Certifying the spin gap of an acyclic C₁₂H₁₄ hydrocarbon in the Pariser–Parr–Pople model

The molecule is C₁₂H₁₄, with the SMILES C=CC(=C)C(=C)C=C(C=C)C=C. Its 12 carbons, numbered in that order, have one π orbital each, and the 11 bonds are 1–2–3–4, 5–6, 7–8–9–10, 11–12, 3–5, 5–7 and 8–11. The Hamiltonian is H = −Σ tᵢⱼhᵢⱼ + U Σ nᵢ↑nᵢ↓ + Σ Vᵢⱼ(nᵢ − 1)(nⱼ − 1), where hᵢⱼ = Σσ (c†ᵢσ cⱼσ + h.c.) hops along a bond. The hopping tᵢⱼ is 2.2 eV on 2–3, 3–5, 5–7, 8–9 and 8–11, and 2.6 eV on the other bonds, with U = 11.26 eV. The geometry is idealized as flat, with bonds of 1.4 Å and 120° angles; 1–2–3–5, 2–3–5–7, 3–5–7–8, 5–7–8–9, 11–8–9–10 and 7–8–11–12 are trans. The last sum has each pair of atoms once. At r Å apart, Vᵢⱼ is Ohno's form U/√(1 + (Ur/14.4)²) rounded to 0.01 eV, which at the shortest distances gives 7.59 eV at 1.40 Å, 5.25 eV at 2.425 Å and 4.68 eV at 2.80 Å.

For 12 π electrons in this finite lattice model, E(S) is the lowest energy with total spin S. Which spin lies lowest, and by how much?

Bounds are rounded outwards (lower ones down, upper ones up). Gaps and percentages come from the rounded numbers.

The Hückel levels are ±5.1324, ±4.3621, ±2.9483, ±2.6000, ±1.6633 and ±1.0822 eV, so 12 free electrons close a shell below a gap of 2.1644 eV. Atom by atom, the frontier orbitals are (0.12, 0.05, −0.11, −0.27, 0.22, 0.52, −0.40, −0.35, 0.15, 0.36, 0.15, 0.36) at −1.0822 eV and (0.12, −0.05, −0.11, 0.27, −0.22, 0.52, −0.40, 0.35, 0.15, −0.36, 0.15, −0.36) at 1.0822 eV. Atoms 1, 3, 6, 7, 9 and 11 form one sublattice, against six in the other, so Ovchinnikov's rule suggests S = 0. The table has the first four of the seven possible spins.

S | multiplets | free electrons | E(S) ≤ (Lanczos vector)
0 | 226,512 | −35.58 | −25.543
1 | 382,239 | −33.41 | −23.632
2 | 196,625 | −30.09 | −21.045
3 | 44,044 | −24.89 | −17.291

The trial states suggest Δ = E(1) − E(0) ≈ 1.911 eV, but a positive lower bound on Δ needs a lower bound on E(1) above −25.543 eV. We minimize ⟨H⟩ over moments for which ⟨A†B⟩ is a positive semidefinite matrix, and verify the dual solution in interval arithmetic. The sector enters as ⟨A†Z⟩ = 0 for Z = Σnᵢ − 12 and the total Sᶻ − S and S⁺, which annihilate a multiplet's top state. Moments are averaged over particle–hole conjugation. Rung 0 draws A and B from 1, cᵢσ, nᵢ, nᵢ↑nᵢ↓, cᵢ↑cᵢ↓ and the spins Sᵢ, and each later rung adds a family, all together with adjoints, spin-rotated images and i ↔ j.

rung | added | moments | seconds | E(0) ≥ | E(1) ≥ | Δ ≥ | Δ ≤
0 | – | 312 and 552 | 0.6 | −35.577 | −33.413 | −7.870 | 11.945
1 | nᵢ↓cᵢ↑ on the 12 atoms | 408 and 750 | 0.9 | −29.266 | −28.021 | −2.478 | 5.634
2 | c†ᵢσ cⱼσ′ and cᵢσ cⱼσ′ on the 11 bonds | 809 and 1730 | 5.9 | −26.248 | −24.788 | 0.755 | 2.616
3 | Sᶻᵢcⱼ↑ + S⁻ᵢcⱼ↓ on the 11 bonds | 1113 and 2338 | 13 | −26.020 | −24.427 | 1.116 | 2.388
4 | nᵢcⱼ↑ on the 11 bonds | 1585 and 3295 | 32 | −25.849 | −24.228 | 1.315 | 2.217

Rung 2 is the first to prove Δ > 0, and the last bracket is 47% as wide as the expected gap. For the other spins, rung 2 without the condition on S⁺ gives E(S) ≥ −22.082 eV for all S ≥ 2. So the ground state is a singlet, as the sublattice count suggested, and these bounds put every other spin at least 1.315 eV higher. The differences of each rung's two lower bounds, 1.245, 1.460, 1.593 and 1.621 eV from rung 1 on, are only estimates. At rung 2, a rotation-invariant mixture with only ⟨S²⟩ ≥ 2 has 809 moments and gives E(1) ≥ −25.894 eV, a loss of 1.106 eV. Keeping Sᶻ = 1 but dropping the condition on S⁺ gives −24.808 eV, a loss of 0.020 eV.

Some uncertified moments at rung 4, beside the trial states', are:

moment | S = 0, optimum | S = 0, trial | S = 1, optimum | S = 1, trial
⟨Sᶻ₁⟩ | 0.000 | 0.000 | 0.052 | 0.007
⟨Sᶻ₂⟩ | 0.000 | 0.000 | 0.008 | −0.0002
⟨Sᶻ₃⟩ | 0.000 | 0.000 | 0.023 | 0.005
⟨Sᶻ₄⟩ | 0.000 | 0.000 | 0.130 | 0.046
⟨Sᶻ₅⟩ | 0.000 | 0.000 | 0.016 | 0.009
⟨Sᶻ₆⟩ | 0.000 | 0.000 | 0.279 | 0.298
⟨Sᶻ₇⟩ | 0.000 | 0.000 | 0.140 | 0.184
⟨Sᶻ₈⟩ | 0.000 | 0.000 | 0.116 | 0.173
⟨h₁₂⟩ | 1.773 | 1.788 | 1.664 | 1.777
⟨h₂₃⟩ | 0.649 | 0.617 | 0.754 | 0.627
⟨h₃₄⟩ | 1.668 | 1.700 | 1.413 | 1.614
⟨h₃₅⟩ | 0.621 | 0.566 | 0.788 | 0.656
⟨h₅₆⟩ | 1.604 | 1.676 | 1.161 | 1.142
⟨h₅₇⟩ | 0.771 | 0.676 | 1.073 | 1.162
⟨h₇₈⟩ | 1.526 | 1.585 | 1.037 | 0.806
⟨h₈₉⟩ | 0.699 | 0.637 | 0.890 | 0.908
electrons per orbital at −1.6633 | 1.908 | 1.911 | 1.772 | 1.839
electrons per orbital at −1.0822 | 1.845 | 1.869 | 1.192 | 1.140
electrons per orbital at 1.0822 | 0.155 | 0.131 | 0.808 | 0.860
electrons per orbital at 1.6633 | 0.092 | 0.089 | 0.229 | 0.161